Raising a lower bound a few Pauli strings at a time: the π electrons of the vinoxy radical with its H4–C1–C2–O dihedral at 180°

The vinoxy radical (C₂H₃O, SMILES [CH2]C=O, with its heavy atoms numbered from the left), turned about its C1–C2 bond so that the dihedral H4–C1–C2–O is 180° (from 0°). Bond lengths in Å: C1–C2 1.41; C2–O 1.23. We keep 3 electrons in 3 localized ROHF/def2-SVP orbitals of the doublet, and freeze the other 20. Filled in the mean field: 1 = π(C2–O). Half filled: 2 = p(C1) − p(O). Empty: 3 = π*(C1–C2–O).

Let a_p and b_p remove an up and a down electron from orbital p, and E_pq = a_p†a_q + b_p†b_q. Then H = Σ h_pq E_pq + ½ Σ (pq|rs) (E_pq E_rs − δ_qr E_ps) is defined by these rounded integrals, with h_pq = h_qp and (pq|rs) = (qp|rs) = (rs|pq). Any others are set to zero. That can drop small repulsion integrals, apart from their mean field, which we add to h. With that and the rounding, this H is only a model of the active space. Energies are in millihartree.
h11 = −1359, h22 = −968, h33 = −892, h12 = 34, h13 = −30, h23 = 120
(11|11) = 550, (11|22) = 306, (11|33) = 485, (22|22) = 477, (22|33) = 355, (33|33) = 518
(12|12) = 54, (13|13) = 128, (23|23) = 69
(11|12) = −79, (11|13) = 55, (11|23) = −90, (22|12) = 45, (22|13) = −4, (22|23) = 70, (33|12) = −20, (33|13) = −33, (33|23) = −54
(12|13) = −61, (12|23) = 44, (13|23) = −18

Number the spin orbitals so that c_p = a_p and c_(p+3) = b_p. The Jordan–Wigner transformation gives each a qubit, with c_j = Z_1⋯Z_(j−1)(X_j + iY_j)/2, so that its occupation is (1 − Z_j)/2. Then H is this sum:
−1812.25 + 192 Z1 + 65 Z2 − 54.25 Z3 + 192 Z4 + 65 Z5 − 54.25 Z6 + 3 Y1Y2 + 3 X1X2 + 34.25 Y2Y3 + 34.25 X2X3 + 3 Y4Y5 + 3 X4X5 + 34.25 Y5Y6 + 34.25 X5X6 + 63 Z1Z2 + 89.25 Z1Z3 + 137.5 Z1Z4 + 76.5 Z1Z5 + 121.25 Z1Z6 + 12 Y1Y3 + 12 X1X3 + 71.5 Z2Z3 + 76.5 Z2Z4 + 119.25 Z2Z5 + 88.75 Z2Z6 + 121.25 Z3Z4 + 88.75 Z3Z5 + 129.5 Z3Z6 + 63 Z4Z5 + 89.25 Z4Z6 + 12 Y4Y6 + 12 X4X6 + 71.5 Z5Z6 − 22.5 Y1Z2Y3 − 22.5 X1Z2X3 − 22.5 Y4Z5Y6 − 22.5 X4Z5X6 + 7.25 Z1Y2Y3 + 7.25 Z1X2X3 + 19.75 Z1Y4Y5 + 19.75 Z1X4X5 + 22.5 Z1Y5Y6 + 22.5 Z1X5X6 + 0.5 Y1Y2Z3 + 19.75 Y1Y2Z4 − 11.25 Y1Y2Z5 + 5 Y1Y2Z6 + 0.5 X1X2Z3 + 19.75 X1X2Z4 − 11.25 X1X2Z5 + 5 X1X2Z6 − 11.25 Z2Y4Y5 − 11.25 Z2X4X5 − 17.5 Z2Y5Y6 − 17.5 Z2X5X6 + 22.5 Y2Y3Z4 − 17.5 Y2Y3Z5 + 13.5 Y2Y3Z6 + 22.5 X2X3Z4 − 17.5 X2X3Z5 + 13.5 X2X3Z6 + 5 Z3Y4Y5 + 5 Z3X4X5 + 13.5 Z3Y5Y6 + 13.5 Z3X5X6 + 7.25 Z4Y5Y6 + 7.25 Z4X5X6 + 0.5 Y4Y5Z6 + 0.5 X4X5Z6 − 13.75 Z1Y4Z5Y6 − 13.75 Z1X4Z5X6 + 13.5 Y1Y2Y4Y5 + 13.5 Y1Y2X4X5 + 11 Y1Y2Y5Y6 + 11 Y1Y2X5X6 − 13.75 Y1Z2Y3Z4 + Y1Z2Y3Z5 + 8.25 Y1Z2Y3Z6 + 13.5 X1X2Y4Y5 + 13.5 X1X2X4X5 + 11 X1X2Y5Y6 + 11 X1X2X5X6 − 13.75 X1Z2X3Z4 + X1Z2X3Z5 + 8.25 X1Z2X3Z6 + Z2Y4Z5Y6 + Z2X4Z5X6 + 11 Y2Y3Y4Y5 + 11 Y2Y3X4X5 + 17.25 Y2Y3Y5Y6 + 17.25 Y2Y3X5X6 + 11 X2X3Y4Y5 + 11 X2X3X4X5 + 17.25 X2X3Y5Y6 + 17.25 X2X3X5X6 + 8.25 Z3Y4Z5Y6 + 8.25 Z3X4Z5X6 − 15.25 Y1Y2Y4Z5Y6 − 15.25 Y1Y2X4Z5X6 − 15.25 Y1Z2Y3Y4Y5 − 15.25 Y1Z2Y3X4X5 − 4.5 Y1Z2Y3Y5Y6 − 4.5 Y1Z2Y3X5X6 − 15.25 X1X2Y4Z5Y6 − 15.25 X1X2X4Z5X6 − 15.25 X1Z2X3Y4Y5 − 15.25 X1Z2X3X4X5 − 4.5 X1Z2X3Y5Y6 − 4.5 X1Z2X3X5X6 − 4.5 Y2Y3Y4Z5Y6 − 4.5 Y2Y3X4Z5X6 − 4.5 X2X3Y4Z5Y6 − 4.5 X2X3X4Z5X6 + 32 Y1Z2Y3Y4Z5Y6 + 32 Y1Z2Y3X4Z5X6 + 32 X1Z2X3Y4Z5Y6 + 32 X1Z2X3X4Z5X6

E₀ is the lowest energy of this finite-basis H for N↑ = 2 up and N↓ = 1 down electrons. ⟨H⟩ is linear in the moments, the expectation values of Pauli strings. As H is real, we can take the state to be real. Then strings with an odd number of Y's have moment zero, and so do those that change N↑ by an odd number. Minimizing ⟨H⟩ over all values of the moments that meet a chosen set of necessary conditions is a semidefinite program, and gives a lower bound (the moment or sum-of-squares hierarchy, or bootstrap).

The conditions that we impose are:
- Box bounds: every moment is within ±1.
- The square O†O has ⟨O†O⟩ ≥ 0 for every real combination O of the operators in a chosen basis, so that their moment matrix ⟨A†B⟩ is positive semidefinite. The basis can hold 1 and any string that is quadratic in the fermions: a single Z, or X or Y on each of two qubits with Z's between them, times i if it has one Y. The matrix has two blocks: mixed, for those that change N↑ by one, and same-spin, for the others. A moment enters the program when it first appears in H or in a condition, so a larger basis can bring new unknowns. So we test a candidate on the known part of its matrix, leaving out the operators whose products with it are new moments.
- Sum rules: ⟨(2N↑ − 4)P⟩ = ⟨(2N↓ − 2)P⟩ = 0 for every operator P that the basis can hold, where 2N↑ = 3 − Z1 − Z2 − Z3 and 2N↓ = 3 − Z4 − Z5 − Z6.

This H is small enough to diagonalize, so we do that first. To make a trial state, we take the main kets of the exact lowest state, and optimize and round their amplitudes. This trial state, which we don't normalize, gives an upper bound. Its kets give the qubits in order, with Z = 1 on 0 and Z = −1 on 1.
ψ = 200|110100⟩ + 30|011001⟩ − 25|101010⟩ + 20|110010⟩ − 18|110001⟩ − 17|011010⟩ − 8|011100⟩ + 3|101001⟩
Its energy is U ≈ −2610.553, and its correlation energy, counted from its first ket, is 33. By the gap we mean U minus the lower bound, and by a gain or loss a rise or fall of the lower bound. We also use E₀ to judge our progress and decide when to stop.

We start with these operators in the basis:
Block same-spin: 1
The bound is then −3749.

At each step we look for single operators or small groups that would rule out the current minimizer, and shortlist them, mainly by cheap estimates that use ψ. We try each candidate by solving again, and keep the one that raises the bound most per operator. Those that we show or work through are picked afterwards: the winner, and a sample that favours large gains and violations. Choices are made before rounding, and ties or very near ties are broken arbitrarily. Gains, losses and computed bounds follow from the rounded gaps, so a very small gain or loss shows as zero. Moments, matrix entries, weights and other diagnostics are each rounded from unrounded values, so they can disagree in the last digits, or show as zero when small. Numbers are computed in floating point unless they are called proved. Proved bounds are rounded outwards, and the windows between them come from the printed numbers, as do percentages. By the minimizer we mean the optimal moments, taken near their analytic centre if they aren't unique.

The dual solution is a certificate: it writes ⟨H⟩ as the bound plus nonnegative terms, such as weighted squares. A term's slack is its value in ψ, so the slacks add up to the gap and show where the bound, or ψ, falls short. In a tight certificate, an operator's square can therefore have a large weight only if the operator nearly annihilates ψ. A certificate's split into squares isn't unique, so squares that we quote in different places can come from different splits.

Step 1. The gap is 1138. We try 24 candidates, and show 5.
Terms with most slack, taking at most one from each block: 35(1 − ⟨Z2Y5Y6⟩) has 34; 35(1 − ⟨Z2X5X6⟩) has 34; 17(1 − ⟨Z3Z4⟩) has 33.
Gains from some candidates: Y2Y3, Z4 and Y5Y6 → 142; Y2Y3, Z5 and X5X6 → 126; X2X3, Z5 and X5X6 → 126; X2X3, Y5Y6 and X5X6 → 90; iY3X4, X3X4 and iX3Y4 → 57.
A larger group can help where its members can't. So when progress is slow, we may also add many of a block's operators at once, and repeatedly drop those that the certificate needs least. Of the groups along the way that are small enough for one step (never over 14) and keep over 15% of the gain that the pruning starts with, we take the one that gains most per operator. Blocks that lack fewer than four operators are left out. A dash means that the operators added gain too little to be worth pruning, or that pruning left no such group.
block | missing operators | gain from all | group left by pruning | its gain | per operator
same-spin | 30 | 1134 | Z1, Y1Y2, X1X2, X1Z2X3, X2X3, Z3, Z4, Y4Z5Y6, X4X5, X4Z5X6, Z5, Y5Y6, X5X6 | 766 | 59
mixed | 36 | 1138 | iY1Z2Z3X4, X1Z2Z3X4, iX1Z2Z3Y4, X1Z2Z3Z4X5, Y2Z3Y4, iY2Z3Z4Z5X6, Y2Z3Z4Z5Y6, iX2Z3Y4, X2Z3Z4X5, iX2Z3Z4Y5, iY3Z4X5, iY3Z4Z5X6, Y3Z4Z5Y6, iX3Z4Y5 | 605 | 43
We keep Z1, Y1Y2, X1X2, X1Z2X3, X2X3, Z3, Z4, Y4Z5Y6, X4X5, X4Z5X6, Z5, Y5Y6 and X5X6.

In tables, O combines the new operators, and perhaps some already in the basis, so that its square has a negative average at the minimizer.

Step 2. The gap is 372. We try 22 candidates, and show 7.
Terms with most slack: the square of X1Z2X3 − 0.59 Y1Y2 − 0.59 X1X2 − 0.7 + … with weight 39 has 50; 31(1 − ⟨Y2Y3Z5⟩) has 30.
The off-diagonal moments that lower the minimizer's energy most, relative to ψ, are ⟨Y1Z2Y3Y4Z5Y6⟩ = −1 (−0.29 in ψ; coefficient 32 in ⟨H⟩, counting every term with this moment), ⟨Y1Z2Y3X4Z5X6⟩ = −1 (−0.29 in ψ; coefficient 32 in ⟨H⟩), ⟨Y2Y3Z4⟩ = −1 (−0.03 in ψ; coefficient 22.5 in ⟨H⟩) and ⟨X1Z2X3X4Z5X6⟩ = −0.96 (−0.29 in ψ; coefficient 32 in ⟨H⟩).
The minimizer has ⟨Y1Z2Y3Y5Y6⟩ = 1 (−0.04 in ψ; coefficient −4.5 in ⟨H⟩), ⟨Y1Z2Y3X5X6⟩ = 1 (−0.04 in ψ; coefficient −4.5 in ⟨H⟩) and ⟨Z5Z6⟩ = 0.91. For O = Y1Z2Y3 − Y5Y6 − X5X6,
⟨O†O⟩ = 3 − 2⟨Y1Z2Y3Y5Y6⟩ − 2⟨Y1Z2Y3X5X6⟩ − 2⟨Z5Z6⟩ = 3.00 − 2.00 − 2.00 − 1.82 = −2.82, against 1.4 in ψ.
Adding Y1Z2Y3 would constrain ⟨Y1Z2Y3Y4Z5Y6⟩, ⟨Y1Z2Y3X4Z5X6⟩, ⟨Y1Z2Y3Z4⟩, ⟨Y1Z2Y3X4X5⟩ and 2 more, whose box-bound terms have slack 23 + 23 + 15 + 13 + 9 = 83. It gains 46.
Other candidates:
add | O | ⟨O†O⟩ | in ψ | gain
Y2Y3 | Y2Y3 + Y5Y6 + X5X6 | −2.8 | 1.3 | 78
Y4Y5 | Y1Y2 + X1X2 + Y4Y5 | −2.9 | 1.2 | 66
iX4Y5 | X4X5 + 0.7 X2X3 + 0.7 iX4Y5 | −0.68 | 0.34 | 13
iY2Z3Z4X5, iX3Z4Y5, iX3Z4Z5Y6 | iY2Z3Z4X5 + 0.7 iX3Z4Y5 + 0.7 iX3Z4Z5Y6 | −0.82 | 2.0 | 13
iY2Z3Z4X5, X3Z4Z5X6, iX3Z4Z5Y6 | iX3Z4Z5Y6 + 0.7 iY2Z3Z4X5 + 0.7 X3Z4Z5X6 | −0.81 | 0.69 | 15
Y2Z3Z4Y5, X3Z4Z5X6, iX3Z4Z5Y6 | X3Z4Z5X6 − 0.7 Y2Z3Z4Y5 + 0.7 iX3Z4Z5Y6 | −0.81 | 0.69 | 15
We keep Y2Y3. To see why Y2Y3 and X2X3 go together, note that Y2Y3|110100⟩ = X2X3|110100⟩. So this ket of ψ is annihilated by Y2Y3 − X2X3. Its square averages to 0.12 in ψ, against 1.0 for Y2Y3 alone. The new certificate has Y2Y3 in the square of Y2Y3 − 0.67 X2X3 + 0.21 Y5Y6 + 0.59 + …, with weight 40, and its cross terms with Y2Y3 supply all of the coefficient 17.25 of ⟨Y2Y3Y5Y6⟩ in ⟨H⟩.

Step 3. The gap is 294.4. We try 22 candidates, and show 8.
The minimizer has ⟨Z2Y4Y5⟩ = 1 (−0.19 in ψ; coefficient −11.25 in ⟨H⟩), ⟨Z2⟩ = −0.97 and ⟨Y4Y5⟩ = 0.52. For O = X2Z3X4 − 0.9 Y2Z3Z4Y5 − 0.8 iY2Z3X4,
⟨O†O⟩ = 2.45 − 1.8⟨Z2Y4Y5⟩ + 1.6⟨Z2⟩ − 1.44⟨Y4Y5⟩ = 2.45 − 1.80 − 1.55 − 0.75 = −1.65, against 1.0 in ψ.
Adding iY2Z3X4, Y2Z3Z4Y5 and X2Z3X4 would constrain ⟨Z2Y4Y5⟩, whose box-bound term has slack 19. They gain 20.5.
Other candidates:
add | O | ⟨O†O⟩ | in ψ | gain
Y1Z2Y3 | Y1Z2Y3 − Y5Y6 − X5X6 | −2.7 | 1.4 | 47.2
iX1Y2 | Y1Y2 + 0.7 iX1Y2 + 0.7 X5X6 | −0.82 | 0.61 | 1.2
Y4Y5 | Y1Y2 + X1X2 + Y4Y5 | −2.9 | 1.2 | 69.0
iX5Y6 | X5X6 + 0.7 Y1Y2 + 0.7 iX5Y6 | −0.82 | 0.61 | 1.9
iY1Z2Z3X4, X1Z2Z3X4, iX3Y4 | iY1Z2Z3X4 − 0.7 X1Z2Z3X4 + 0.7 iX3Y4 | −0.82 | 0.71 | 14.0
Y1Z2Z3Y4, iX1Z2Z3Y4, X3X4 | Y1Z2Z3Y4 + 0.7 iX1Z2Z3Y4 − 0.7 X3X4 | −0.82 | 0.71 | 14.0
Y2Z3Z4Y5, X2Z3X4, iX2Z3Z4Y5 | Y2Z3Z4Y5 − 0.9 X2Z3X4 + 0.8 iX2Z3Z4Y5 | −1.7 | 1.0 | 20.5
We keep Y4Y5. Note that Y4Y5|110100⟩ = X4X5|110100⟩. So this ket of ψ is annihilated by Y4Y5 − X4X5. Its square averages to 0.12 in ψ, against 1.0 for Y4Y5 alone. The new certificate has Y4Y5 in the square of Y4Y5 − 0.79 X4X5 + 0.15 Y1Y2 + 0.35 + …, with weight 45, and its cross terms with Y4Y5 supply all of the coefficient 13.5 of ⟨Y1Y2Y4Y5⟩ in ⟨H⟩.

Step 4. The gap is 225.4. We try 23 candidates, and show 6.
Terms with most slack: the square of X1Z2X3 − 0.91 Z1 − 0.65 Y1Y2 − 1.16 + … with weight 33 has 54; 32(1 + ⟨Y1Z2Y3Y4Z5Y6⟩) has 23; 32(1 + ⟨Y1Z2Y3X4Z5X6⟩) has 23.
Off the diagonal, the energy is lowered most by ⟨Y1Z2Y3Y4Z5Y6⟩ = −1 (−0.29 in ψ; coefficient 32 in ⟨H⟩), ⟨Y1Z2Y3X4Z5X6⟩ = −1 (−0.29 in ψ; coefficient 32 in ⟨H⟩) and ⟨X1Z2X3Y4Z5Y6⟩ = −0.93 (−0.29 in ψ; coefficient 32 in ⟨H⟩).
The minimizer has ⟨Y1Z2Y3Y5Y6⟩ = 1 (−0.04 in ψ; coefficient −4.5 in ⟨H⟩), ⟨Y1Z2Y3X5X6⟩ = 1 (−0.04 in ψ; coefficient −4.5 in ⟨H⟩) and ⟨Z5Z6⟩ = 0.85. For O = Y1Z2Y3 − Y5Y6 − X5X6,
⟨O†O⟩ = 3 − 2⟨Y1Z2Y3Y5Y6⟩ − 2⟨Y1Z2Y3X5X6⟩ − 2⟨Z5Z6⟩ = 3.00 − 2.00 − 2.00 − 1.70 = −2.70, against 1.4 in ψ.
Adding Y1Z2Y3 would constrain ⟨Y1Z2Y3Y4Z5Y6⟩, ⟨Y1Z2Y3X4Z5X6⟩, ⟨Y1Z2Y3Z4⟩, ⟨Y1Z2Y3Y4Y5⟩ and 3 more, whose box-bound terms have slack 23 + 23 + 15 + 13 + 22 = 96. It gains 59.8.
Other candidates:
add | O | ⟨O†O⟩ | in ψ | gain
iX4Y5 | X4X5 + 0.7 X2X3 + 0.7 iX4Y5 | −0.55 | 0.34 | 37.0
iX5Y6 | iX5Y6 + 0.9 X1Z2X3 + 0.9 Y4Z5Y6 + 0.7 X5X6 | −0.43 | 1.2 | 1.9
Y1Z2Z3Y4, iX1Z2Z3Y4, X3X4 | Y1Z2Z3Y4 + 0.7 iX1Z2Z3Y4 − 0.7 X3X4 | −0.82 | 0.71 | 13.7
Y1Z2Z3Y4, iX1Z2Z3Y4, X3Z4X5 | Y1Z2Z3Y4 + 0.7 iX1Z2Z3Y4 + 0.7 X3Z4X5 | −0.82 | 0.43 | 14.1
Y1Z2Z3Z4Y5, iX1Z2Z3Z4Y5, X3X4 | Y1Z2Z3Z4Y5 + 0.7 iX1Z2Z3Z4Y5 + 0.7 X3X4 | −0.82 | 0.43 | 14.1
We keep Y1Z2Y3.

Step 5. The gap is 165.6. We try 23 candidates.
Terms with most slack: the square of Y1Z2Y3 + X1Z2X3 + 0.89 Y4Z5Y6 + 0.89 X4Z5X6 + … with weight 18 has 95.
Off the diagonal, the energy is lowered most by ⟨Y1Z2Y3Y4Z5Y6⟩ = −0.92 (−0.29 in ψ; coefficient 32 in ⟨H⟩), ⟨Y1Z2Y3X4Z5X6⟩ = −0.92 (−0.29 in ψ; coefficient 32 in ⟨H⟩), ⟨X1Z2X3Y4Z5Y6⟩ = −0.92 (−0.29 in ψ; coefficient 32 in ⟨H⟩) and ⟨X1Z2X3X4Z5X6⟩ = −0.92 (−0.29 in ψ; coefficient 32 in ⟨H⟩).
As a check, we then solve for each operator not yet in block same-spin, with these gains: iY1X2 → 0.8; iY1Z2X3 → 74.8; iX1Y2 → 0.8; iX1Z2Y3 → 74.8; Z2 → 0.0; iY2X3 → 42.2; iX2Y3 → 42.2; iY4X5 → 38.0; iY4Z5X6 → 70.4; iX4Y5 → 38.0; iX4Z5Y6 → 70.4; iY5X6 → 2.3; iX5Y6 → 2.3; Z6 → 0.0.
The best of these is also the best of our candidates. We keep iY1Z2X3. Note that iY1Z2X3|110100⟩ = X1Z2X3|110100⟩. So this ket of ψ is annihilated by iY1Z2X3 − X1Z2X3. Its square averages to 0.12 in ψ, against 1.0 for iY1Z2X3 alone. The new certificate has iY1Z2X3 in the square of iY1Z2X3 − 0.76 Y1Z2Y3 − 0.76 X1Z2X3 + 0.42 + …, with weight 53.

If a square averages to −v at the minimizer, forcing it up to zero should raise the bound by about kv²/2, where k is its stiffness. A new operator often gains more than that, since it allows other squares too. One extra solve gives the stiffness of every square: 1/k = gᵀ(∇²Φ)⁻¹g, where g is the gradient of that average with respect to the independent moments, and Φ = −μ Σ log det is the interior-point solver's barrier, summed over the blocks and scalar inequalities, at the central path's point with μ = gap/200. These estimates can be a poor guide, so we leave them out at steps where box bounds account for much of the gap.

Step 6. The gap is 90.8. We try 22 candidates, and show 11.
Terms with most slack: the square of Z1 − 0.59 Z5 + 0.55 Z3 + 1.32 + … with weight 48 has 42.
(a) The minimizer has ⟨Y2Y3Y4Y5⟩ = −0.93 (−0.23 in ψ; coefficient 11 in ⟨H⟩) and ⟨Z2⟩ = −0.84. For O = Y2Y3 + 0.7 iX2Y3 + 0.7 Y4Y5,
⟨O†O⟩ = 1.98 + 1.4⟨Z2⟩ + 1.4⟨Y2Y3Y4Y5⟩ = 1.98 − 1.18 − 1.30 = −0.50, against 0.29 in ψ.
Adding iX2Y3 would give the enlarged matrix the lowest eigenvalue −0.55, whose eigenvector's square has stiffness 130, which suggests a gain of 20. It gains 39.4.
(b) The minimizer has ⟨X2X3X4X5⟩ = −0.94 (−0.23 in ψ; coefficient 11 in ⟨H⟩). For O = X2Z3Z4X5 − 0.7 iY2Z3Z4X5 − 0.7 Y3Y4,
⟨O†O⟩ = 1.98 + 1.4⟨Z2⟩ + 1.4⟨X2X3X4X5⟩ = 1.98 − 1.18 − 1.32 = −0.52, against 0.29 in ψ.
Adding iY2Z3Z4X5, X2Z3Z4X5 and Y3Y4 would give eigenvalue −0.26 and stiffness 200, so we expect 6.8. They gain 8.3.
Gains from other candidates: iY1X2 → 4.9; iX1Z2Y3 → 3.9; iY2X3 → 34.8; iY4X5 → 37.7; iX4Y5 → 37.7; iX4Z5Y6 → 22.9; iY5X6 and iX5Y6 → 11.7; iX5Y6 → 2.5; iY2Z3X4, X2Z3X4 and iX3Z4Y5 → 7.4.
We keep iX2Y3. Note that iX2Y3|110100⟩ = −Y2Y3|110100⟩. So this ket of ψ is annihilated by iX2Y3 + Y2Y3. Its square averages to 0.060 in ψ, against 1.0 for iX2Y3 alone. The new certificate has iX2Y3 in the square of Z3 + 0.97 Z1 + 0.71 iX2Y3 + 0.39 Y2Y3 + 0.83 + …, with weight 41.

Step 7. The gap is 51.4. We try 22 candidates, and show 9.
Terms with most slack: the square of iY1Z2X3 + 0.81 Z1 + 0.79 Z4 + 1.09 + … with weight 37 has 32.
(a) The minimizer has ⟨Z3Y4Z5Y6⟩ = −0.62 (−0.16 in ψ; coefficient 8.25 in ⟨H⟩) and ⟨Z6⟩ = 0.99. For O = Y4Z5Y6 − 0.8 iY4Z5X6 + 0.5 Z3,
⟨O†O⟩ = 1.89 − 1.6⟨Z6⟩ + ⟨Z3Y4Z5Y6⟩ = 1.89 − 1.58 − 0.62 = −0.31, against 0.22 in ψ.
Adding iY4Z5X6 would bring in the new moments ⟨Y1Z2X3Y4Z5X6⟩ and ⟨X2Y3Y4Z5X6⟩, and give eigenvalue −0.48 and stiffness 130, so we expect 15. It gains 28.6.
(b) The minimizer has ⟨Z2Y4Z5Y6⟩ = 0.55 (0.18 in ψ; coefficient 1 in ⟨H⟩). For O = Y2Z3Z4Z5Y6 − 0.9 iY2Z3Z4Z5X6 − 0.5 X2Z3X4,
⟨O†O⟩ = 2.06 − 1.8⟨Z6⟩ − ⟨Z2Y4Z5Y6⟩ = 2.06 − 1.78 − 0.55 = −0.27, against 0.18 in ψ.
Adding iY2Z3Z4Z5X6, Y2Z3Z4Z5Y6 and X2Z3X4 would give eigenvalue −0.14 and stiffness 290, so we expect 2.8. They gain 5.3.
Gains from other candidates: Z2, iY4X5 and iX4Y5 → 18.9; iY4X5 → 18.8; iX4Y5 → 18.8; iX4Z5Y6 → 28.6; iX5Y6 → 0.7; iY2Z3X4, X2Z3Z4Z5X6 and iX2Z3Z4Z5Y6 → 5.3; Y2Z3Y4, X2Z3Z4Z5X6 and iX2Z3Z4Z5Y6 → 5.3.
We keep iY4Z5X6. Note that iY4Z5X6|110100⟩ = Y4Z5Y6|110100⟩. So this ket of ψ is annihilated by iY4Z5X6 − Y4Z5Y6. Its square averages to 0.12 in ψ, against 1.0 for iY4Z5X6 alone. The new certificate has iY4Z5X6 in the square of iY4Z5X6 − 0.69 Y4Z5Y6 − 0.32 X4Z5X6 + 0.29 Z5 + …, with weight 87.

Step 8. The gap is 22.83. We try 19 candidates, and show 7.
Terms with most slack: the square of Z1 + 0.53 iX2Y3 + 0.5 iY4Z5X6 + 0.76 + … with weight 51 has 16.
Off the diagonal, the energy is lowered most by ⟨Z1Y4Y5⟩ = −0.52 (−0.18 in ψ; coefficient 19.75 in ⟨H⟩), ⟨Z1X4X5⟩ = −0.51 (−0.18 in ψ; coefficient 19.75 in ⟨H⟩) and ⟨Z3Y5Y6⟩ = −0.33 (0.01 in ψ; coefficient 13.5 in ⟨H⟩).
add | lowest eigenvector of the enlarged matrix | eigenvalue −v | eigenvector's square in ψ | k | kv²/2 | gain
iX1Z2Y3 | 0.7 Y1Z2Y3 + 0.5 iX1Z2Y3 − 0.2 Y4Y5 + 0.2 X4Z5X6 + … | −0.12 | 0.10 | 110 | 0.79 | 2.95
iY4X5 | 0.6 iY4X5 − 0.4 Y4Y5 − 0.3 X4X5 − 0.3 Z1 + … | −0.26 | 0.11 | 400 | 14 | 13.41
iX4Y5 | 0.6 iX4Y5 + 0.4 X4X5 + 0.4 Y4Y5 + 0.3 Z1 + … | −0.24 | 0.12 | 360 | 10 | 11.28
iY5X6 | 0.6 iY5X6 − 0.4 Y1Z2Y3 − 0.4 Y5Y6 + 0.3 X5X6 + … | −0.27 | 0.11 | 36 | 1.3 | 3.30
Y1Z2Z3Y4, iX1Z2Z3Y4, X3Z4Z5X6 | 0.7 Y1Z2Z3Y4 + 0.6 iX1Z2Z3Y4 − 0.3 X3Z4Z5X6 | −0.010 | 0.023 | 330 | 0.02 | 0.01
Y1Z2Z3Y4, X3Z4Z5X6, iX3Z4Z5Y6 | 0.7 X3Z4Z5X6 + 0.7 iX3Z4Z5Y6 − 0.3 Y1Z2Z3Y4 | −0.040 | 0.020 | 410 | 0.33 | 0.20
iY1Z2Z3Z4Z5X6, Y1Z2Z3Z4Z5Y6, iX3Y4 | 0.7 iY1Z2Z3Z4Z5X6 − 0.7 Y1Z2Z3Z4Z5Y6 + 0.3 iX3Y4 | −0.040 | 0.020 | 410 | 0.33 | 0.20
We keep iY4X5.

Step 9. The gap is 9.42. We try 13 candidates, and show 8.
Terms with most slack: the square of Z1 + 0.98 iY4Z5X6 − 0.83 iY4X5 + 1.3 + … with weight 20 has 5.7.
(a) The minimizer has ⟨Y1Z2Y3X4Z5X6⟩ = −0.40 (−0.29 in ψ; coefficient 32 in ⟨H⟩), ⟨Y1Z2Y3Y4Y5⟩ = 0.23 (0.17 in ψ; coefficient −15.25 in ⟨H⟩), ⟨Z1⟩ = −0.927 and ⟨Z4X5X6⟩ = −0.06. For O = Y1Z2Y3 + 0.9 iX1Z2Y3 + 0.4 X4Z5X6 − 0.2 Y4Y5,
⟨O†O⟩ = 2.01 + 1.8⟨Z1⟩ + 0.8⟨Y1Z2Y3X4Z5X6⟩ − 0.4⟨Y1Z2Y3Y4Y5⟩ − 0.16⟨Z4X5X6⟩ = 2.010 − 1.669 − 0.320 − 0.092 + 0.010 = −0.061, against 0.025 in ψ.
Adding iX1Z2Y3 would bring in the new moments ⟨X1Z2Y3Y4X5⟩ and ⟨X1Z2Y3Y4Z5X6⟩, and give eigenvalue −0.062 and stiffness 320, so we expect 0.62. It gains 1.23.
(b) The minimizer has ⟨Y1Z2Y3X4Z5X6⟩ = −0.399 (−0.29 in ψ; coefficient 32 in ⟨H⟩) and ⟨Z6⟩ = 0.944. For O = iY1Z2Z3Z4Z5X6 − 0.9 Y1Z2Z3Z4Z5Y6 + 0.4 iX3Y4,
⟨O†O⟩ = 1.97 − 1.8⟨Z6⟩ + 0.8⟨Y1Z2Y3X4Z5X6⟩ = 1.970 − 1.699 − 0.319 = −0.048, against 0.043 in ψ.
Adding iY1Z2Z3Z4Z5X6, Y1Z2Z3Z4Z5Y6 and iX3Y4 would give eigenvalue −0.025 and stiffness 290, so we expect 0.09. They gain 0.02.
Gains from other candidates: iY1X2, iX1Y2 and iY2X3 → 2.40; iX1Y2 → 0.33; iY2X3 → 1.18; iX4Y5 → 0.53; iX4Z5Y6 → 1.62; iX5Y6 → 0.23.
We keep iX4Z5Y6.

Steps 10 and 11, showing only what we keep:
step | gap | add | O | ⟨O†O⟩ | in ψ | gain
10 | 7.80 | iY2X3 | X2X3 − 0.9 iY2X3 + 0.4 X4X5 + 0.4 Y5Y6 + 0.4 X5X6 | −0.072 | 0.055 | 1.35
11 | 6.45 | iX1Z2Y3 | Y1Z2Y3 + 0.9 iX1Z2Y3 + 0.3 Y4Z5Y6 − 0.2 Y4Y5 | −0.019 | 0.0060 | 0.43

Step 12. The gap is 6.02. We try 12 candidates, and show 7.
Off the diagonal, the energy is lowered most by ⟨Y4Z5Y6⟩ = −0.09 (−0.18 in ψ; coefficient −22.5 in ⟨H⟩), ⟨X4Z5X6⟩ = −0.09 (−0.18 in ψ; coefficient −22.5 in ⟨H⟩), ⟨Z3X5X6⟩ = −0.08 (0.01 in ψ; coefficient 13.5 in ⟨H⟩) and ⟨Z3Y5Y6⟩ = −0.08 (0.01 in ψ; coefficient 13.5 in ⟨H⟩).
Gains from some candidates: iY1X2, iX1Y2 and Z2 → 0.88; iX1Y2 → 0.08; Z2, iY5X6 and iX5Y6 → 0.85; iX4Y5 → 0.17; iY5X6 → 0.11; iY5X6, iX5Y6 and Z6 → 0.85; iX5Y6 → 0.11.
We again try pruning whole blocks.
block | missing operators | gain from all | group left by pruning | its gain | per operator
same-spin | 7 | 1.56 | iY1X2, iX1Y2, iX4Y5, iY5X6, iX5Y6 | 1.56 | 0.31
mixed | 36 | 5.98 | iY1Z2Z3X4, Y1Z2Z3Y4, Y1Z2Z3Z4Z5Y6, iX1Z2Z3Y4, X1Z2Z3Z4X5, iX1Z2Z3Z4Z5Y6, iY2Z3Z4Z5X6, Y2Z3Z4Z5Y6, X2Z3Z4Z5X6, iX2Z3Z4Z5Y6, iY3Z4X5, X3Z4Z5X6, iX3Z4Z5Y6 | 2.16 | 0.17
We keep iY1X2, iX1Y2, iX4Y5, iY5X6 and iX5Y6.

Step 13. The gap is 4.46. We try 3 candidates.
Off the diagonal, the energy is lowered most by ⟨Y4Z5Y6⟩ = −0.10 (−0.18 in ψ; coefficient −22.5 in ⟨H⟩), ⟨X4Z5X6⟩ = −0.10 (−0.18 in ψ; coefficient −22.5 in ⟨H⟩) and ⟨Z3Y5Y6⟩ = −0.07 (0.01 in ψ; coefficient 13.5 in ⟨H⟩).
Gains from some candidates: iY1Z2Z3X4, Y1Z2Z3Y4, X1Z2Z3X4 and iX1Z2Z3Y4 → 0.31; iY1Z2Z3Z4Z5X6, Y1Z2Z3Z4Z5Y6, X1Z2Z3Z4Z5X6 and iX1Z2Z3Z4Z5Y6 → 0.23; iY3X4, Y3Y4, X3X4 and iX3Y4 → 0.05.
We again try pruning whole blocks.
block | lowest eigenvalue if complete | missing operators | gain from all | group left by pruning | its gain | per operator
mixed | −0.26 | 36 | 4.42 | iY1Z2Z3X4, Y1Z2Z3Z4Z5Y6, X1Z2Z3X4, iX1Z2Z3Z4Z5Y6, iY2Z3Z4Z5X6, Y2Z3Z4Z5Y6, iX2Z3Y4, X2Z3Z4Z5X6, iX2Z3Z4Z5Y6, iY3Z4X5, iY3Z4Z5X6, X3Z4X5, iX3Z4Y5 | 1.54 | 0.12
We keep iY1Z2Z3X4, Y1Z2Z3Z4Z5Y6, X1Z2Z3X4, iX1Z2Z3Z4Z5Y6, iY2Z3Z4Z5X6, Y2Z3Z4Z5Y6, iX2Z3Y4, X2Z3Z4Z5X6, iX2Z3Z4Z5Y6, iY3Z4X5, iY3Z4Z5X6, X3Z4X5 and iX3Z4Y5.

With 41 operators added, the bound is −2613.472 and the gap is 2.919. We stop here to keep the program small.

Gains from completing one block: same-spin → 0.000; mixed → 2.881.
Putting every allowed operator into the basis would leave a gap of 0.038.

The sum-of-squares certificate for the conditions that we chose, rounded to rational numbers and verified in exact arithmetic, proves E₀ ≥ −2613.473. These are some of its main squares:
weight | operator | slack
52 | iY1Z2Z3X4 − 0.87 X1Z2Z3X4 − 0.4 X3Z4X5 − 0.4 iX3Z4Y5 + … | 0.33
5.9 | iX2Z3Z4Z5Y6 + 0.91 Y2Z3Z4Z5Y6 − 0.78 iX3Z4Y5 − 0.75 X3Z4X5 + … | 0.03

With the trial state, we have proved −2613.473 ≤ E₀ ≤ −2610.553, a window of 2.920, or 8.8% of ψ's correlation energy. Our earlier diagonalization gave E₀ ≈ −2610.591, so the lower bound is off by 2.882 and the upper by 0.038.